A Lovász matrix for seven Pauli strings on three qubits

Each site has a spin ½ with Pauli matrices X, Y, Z, and a string is a product of these. Enclose the lowest eigenvalue E₀ of
  (a) H = −X₁X₂ + X₁Z₂ + Y₁Z₂ + 2X₂X₃ + 3Y₂Y₃ + X₁X₂Z₃ − Y₁Z₂Y₃
  (b) H = −2X₁X₂ − 2X₁Z₂ − 2Y₁Z₂ − 3X₂X₃ + 2Y₂Y₃ + 4X₁X₂Z₃ + 4Y₁Z₂Y₃

Bounds are rounded outwards (lower ones down, upper ones up). Percentages come from the rounded numbers as printed.

(a) These terms anticommute:
  X₁X₂ with X₁Z₂, Y₂Y₃
  X₁Z₂ with Y₁Z₂, X₂X₃, Y₂Y₃, X₁X₂Z₃, Y₁Z₂Y₃
  Y₁Z₂ with X₂X₃, Y₂Y₃
  X₂X₃ with X₁X₂Z₃
  Y₂Y₃ with Y₁Z₂Y₃
  X₁X₂Z₃ with Y₁Z₂Y₃
On any set of mutually anticommuting strings P, Σ⟨P⟩² ≤ 1, because the operator Σ⟨P⟩P has the mean Σ⟨P⟩² and squares to that same number. These inequalities can be added with weights. The weighted sets
  2 × {X₁Z₂, Y₁Z₂, X₂X₃}
  3 × {X₁Z₂, X₂X₃, X₁X₂Z₃}
  3 × {X₁X₂, X₁Z₂, Y₂Y₃}
  1 × {X₁Z₂, Y₁Z₂, Y₂Y₃}
  3 × {X₁Z₂, Y₂Y₃, Y₁Z₂Y₃}
add up to 3⟨X₁X₂⟩² + 12⟨X₁Z₂⟩² + 3⟨Y₁Z₂⟩² + 5⟨X₂X₃⟩² + 7⟨Y₂Y₃⟩² + 3⟨X₁X₂Z₃⟩² + 3⟨Y₁Z₂Y₃⟩² ≤ 12. By Cauchy–Schwarz, with each squared coupling divided by its coefficient in that sum,
  ⟨H⟩² ≤ 12·(1/3 + 1/12 + 1/3 + 4/5 + 9/7 + 1/3 + 1/3) = 1471/35,
so E₀ ≥ −6.4830.

The strings X₂X₃, Y₁Z₂, Y₂Y₃, Y₁Z₂Y₃, X₁X₂Z₃ form an odd cycle in which only neighbours anticommute, so such sets need not be optimal. Write H = Σ hₖPₖ, in the order of H's terms. For a real symmetric N ⪰ 0, the operator Σ NₖₗPₖPₗ is a sum of squares, and the entries of anticommuting pairs drop out of it. With Nₖₗ = −5hₖhₗ for commuting pairs, take N =
  [14, 0, 5, 10, −10, 5, −5]
  [0, 0, 0, 0, 0, 0, 0]
  [5, 0, 11, 6, −2, −5, 5]
  [10, 0, 6, 32, −30, 12, 10]
  [−10, 0, −2, −30, 30, −15, −7]
  [5, 0, −5, 12, −15, 12, −1]
  [−5, 0, 5, 10, −7, −1, 14]
It is positive semidefinite, since
  xᵀNx = (1/11)(5x₁ + 11x₃ + 6x₄ − 2x₅ − 5x₆ + 5x₇)² + (1/1177)(80x₁ + 162x₄ − 175x₅ + 107x₆ + 14x₇)² + (1/4601)(100x₁ − 172x₄ + 129x₅ − 143x₇)² + (2/6579)(−110x₁ + 153x₇)² + (67/153)x₁².
All cross terms cancel in 5H² + Σ NₖₗPₖPₗ = 5·18 + 113. So H² ≤ 203/5 and E₀ ≥ −6.3719.

For an upper bound, take the state (unnormalized, with Z = 1 on ↑):
  |↑↑↑⟩ + (1 − 2i)|↑↑↓⟩ + i|↑↓↑⟩ − 3|↑↓↓⟩ − i|↓↑↑⟩ − 6|↓↑↓⟩ + 5|↓↓↑⟩ − i|↓↓↓⟩ on sites 1, 2 and 3, with ⟨X₁X₂⟩ = 48/79, ⟨X₁Z₂⟩ = −12/79, ⟨Y₁Z₂⟩ = −22/79, ⟨X₂X₃⟩ = −68/79, ⟨Y₂Y₃⟩ = −60/79, ⟨X₁X₂Z₃⟩ = −32/79, ⟨Y₁Z₂Y₃⟩ = 44/79
This gives ⟨H⟩ = −48/79 − 12/79 − 22/79 + 2·(−68/79) + 3·(−60/79) − 32/79 − 44/79 = −6.

Hence −6.3719 ≤ E₀ ≤ −6, a gap of 6.2% of the trial energy's depth below the spectrum's mean (at 0). Numerically (uncertified) E₀ ≈ −6.0509, so the lower bound has 86% of the slack.

(b) The weighted sets
  3 × {X₁Z₂, Y₁Z₂, X₂X₃}
  1 × {X₁Z₂, X₂X₃, X₁X₂Z₃}
  5 × {X₁Z₂, X₁X₂Z₃, Y₁Z₂Y₃}
  3 × {X₁X₂, X₁Z₂, Y₂Y₃}
add up to 3⟨X₁X₂⟩² + 12⟨X₁Z₂⟩² + 3⟨Y₁Z₂⟩² + 4⟨X₂X₃⟩² + 3⟨Y₂Y₃⟩² + 6⟨X₁X₂Z₃⟩² + 5⟨Y₁Z₂Y₃⟩² ≤ 12. By Cauchy–Schwarz,
  ⟨H⟩² ≤ 12·(4/3 + 4/12 + 4/3 + 9/4 + 4/3 + 16/6 + 16/5) = 747/5,
so E₀ ≥ −12.2230.

With Nₖₗ = −2hₖhₗ for commuting pairs, take N =
  [34, 0, −8, −12, −14, 16, 16]
  [0, 0, 0, 0, 0, 0, 0]
  [−8, 0, 24, 18, −2, 16, 16]
  [−12, 0, 18, 33, 12, 2, 24]
  [−14, 0, −2, 12, 15, −16, −2]
  [16, 0, 16, 2, −16, 28, 20]
  [16, 0, 16, 24, −2, 20, 40]
It is positive semidefinite, since
  xᵀNx = (1/6)(−4x₁ + 12x₃ + 9x₄ − x₅ + 8x₆ + 8x₇)² + (1/39)(32x₁ − 15x₄ − 22x₅ + 26x₆ + 14x₇)² + (2/429)(33x₁ + 41x₄ + 22x₅ + 64x₇)² + (1/6)(5x₄ + x₅ + 4x₇)² + (4/77)(5x₄ + 7x₇)² + (3/7)x₄².
All cross terms cancel in 2H² + Σ NₖₗPₖPₗ = 2·57 + 174. So H² ≤ 144 and E₀ ≥ −12.

For an upper bound, take the state:
  4|↑↑↑⟩ − 2i|↑↑↓⟩ + i|↑↓↑⟩ + 6|↑↓↓⟩ + 5|↓↑↓⟩ + 2|↓↓↑⟩ + (−1 − 3i)|↓↓↓⟩ on sites 1, 2 and 3, with ⟨X₁X₂⟩ = 11/12, ⟨X₁Z₂⟩ = 1/8, ⟨Y₁Z₂⟩ = 5/8, ⟨X₂X₃⟩ = 2/3, ⟨Y₂Y₃⟩ = −1/3, ⟨X₁X₂Z₃⟩ = −7/12, ⟨Y₁Z₂Y₃⟩ = −35/48
This gives ⟨H⟩ = −2·(11/12) − 2·(1/8) − 2·(5/8) − 3·(2/3) + 2·(−1/3) + 4·(−7/12) + 4·(−35/48) = −45/4 = −11.25.

Hence −12 ≤ E₀ ≤ −11.25, a gap of 6.7% of the trial energy's depth below the spectrum's mean (at 0). Numerically E₀ ≈ −11.3455, so the lower bound has 87% of the slack.